Which solvable potential comes closest to a Woods–Saxon well?

In the continuum in three dimensions, H = −21∇² + V(r), in MeV and fm, with V(r) = −50/(1 + e^((r − 3)/0.5)). With n radial nodes, bound the levels (n = 0, ℓ = 0) and (n = 0, ℓ = 1) by pointwise comparison with solvable potentials. Errors, in brackets, are relative to the binding energy.

Bounds are rounded outwards (lower ones down, upper ones up). Errors and the gap come from the printed numbers.

Let U be V plus the centrifugal term. If U − W ≥ c everywhere, min–max puts each level above c plus W's level, and U − W ≤ c puts it below. Each c is proved in interval arithmetic, for rounded parameters. Only some of the forms tried are listed. On each side the last is the best, leaving aside any that barely improves on a simpler one. Errors are measured from the middle of the node count's interval.

For n = 0, ℓ = 0, U = −50/(1 + e^((r − 3)/0.5)), and a validated node count gives −30.21 < E < −30.20.
- The Coulomb form, W = 21[s(s − 1)/r² − b/r], has the level 21[−b²/(2n + 2s)²]. With s = 1 and b = 1.12: W = −23.52/r and U − W ≥ −32.78, tightest at r ≈ 1.8. Adding 21[−(1.12/2)²] ≈ −6.59 gives E ≥ −39.4 (30%).
- The Pöschl–Teller form, W = 21[α²s(s − 1)/sinh²(αr) − α²b(b + 1) sech²(αr)], has the level 21[−α²(b − s − 2n)²] if b > s + 2n. With α = 0.25, s = 1 and b = 6.05: W = −55.98140625 sech²(0.25r) and U − W ≥ −0.02, tightest at r ≈ 2.0 and ∞. Adding 21[−(0.25·5.05)²] ≈ −33.47 gives E ≥ −33.5 (11%).
- From below, the search found no gain from moving s away from 1 in the Coulomb form.
- The oscillator form, W = 21[s(s − 1)/r² + b²r²], has the level 21[b(4n + 2s + 1)]. With s = 1 and b = 0.376: W = 2.968896r² and U − W ≤ −49.78, tightest at r ≈ 0 and 3.4. Adding 21[0.376·3] ≈ 23.69 gives E ≤ −26.0 (14%).
- Pseudoharmonic, with s = 1.15 and b = 0.408: W = 3.6225/r² + 3.495744r² and U − W ≤ −56.11, tightest at r ≈ 1.1 and 3.3. Adding 21[0.408·3.3] ≈ 28.27 gives E ≤ −27.8 (8.0%).
The gap is 19%. This is how far the two best curves lie from U:
r | 0.51 | 1.1 | 1.8 | 2.7 | 3.6
probability inside r | 2% | 17% | 50% | 86% | 98%
Pöschl–Teller, below | 5.44 | 3.07 | 0.20 | 4.35 | 15.70
pseudoharmonic, above | 8.39 | 0.02 | 2.18 | 2.15 | 1.05

For n = 0, ℓ = 1, U = −50/(1 + e^((r − 3)/0.5)) + 42/r², and a validated node count gives −14.70 < E < −14.69.
- Coulomb, with s = 2 and b = 3.57: W = 42/r² − 74.97/r and U − W ≥ −7.56, tightest at r ≈ 2.3. Adding 21[−(3.57/4)²] ≈ −16.73 gives E ≥ −24.3 (65%).
- Pöschl–Teller, with α = 0.33, s = 2 and b = 4.88: W = 4.5738/sinh²(0.33r) − 65.62122336 sech²(0.33r) and U − W ≥ −0.06, tightest at r ≈ 2.3 and ∞. Adding 21[−(0.33·2.88)²] ≈ −18.97 gives E ≥ −19.1 (30%).
- The Morse form, W = 21[α²b²(e^(−2α(r − s)) − 2e^(−α(r − s)))], has the level 21[−α²(b − n − ½)²] if b > n + ½, on the whole line, which only lowers it. With α = 0.74, s = 1.86 and b = 1.74: W = 34.81618896[e^(−1.48(r − 1.86)) − 2e^(−0.74(r − 1.86))] and U − W ≥ −0.1, tightest at r ≈ 0.94, 2.4 and ∞. Adding 21[−(0.74·1.24)²] ≈ −17.68 gives E ≥ −17.8 (21%).
- Kratzer, with s = 4.8 and b = 19.4: W = 383.04/r² − 407.4/r and U − W ≤ 75.32, tightest at r ≈ 1.8 and 3.7. Adding 21[−(19.4/9.6)²] ≈ −85.76 gives E ≤ −10.4 (29%).
- Pseudoharmonic, with s = 2.22 and b = 0.442: W = 56.8764/r² + 4.102644r² and U − W ≤ −63.43, tightest at r ≈ 1.6 and 3.1. Adding 21[0.442·5.44] ≈ 50.49 gives E ≤ −12.9 (12%).

By these comparisons, the step from (n = 0, ℓ = 0) up to (n = 0, ℓ = 1) is between 10 and 21.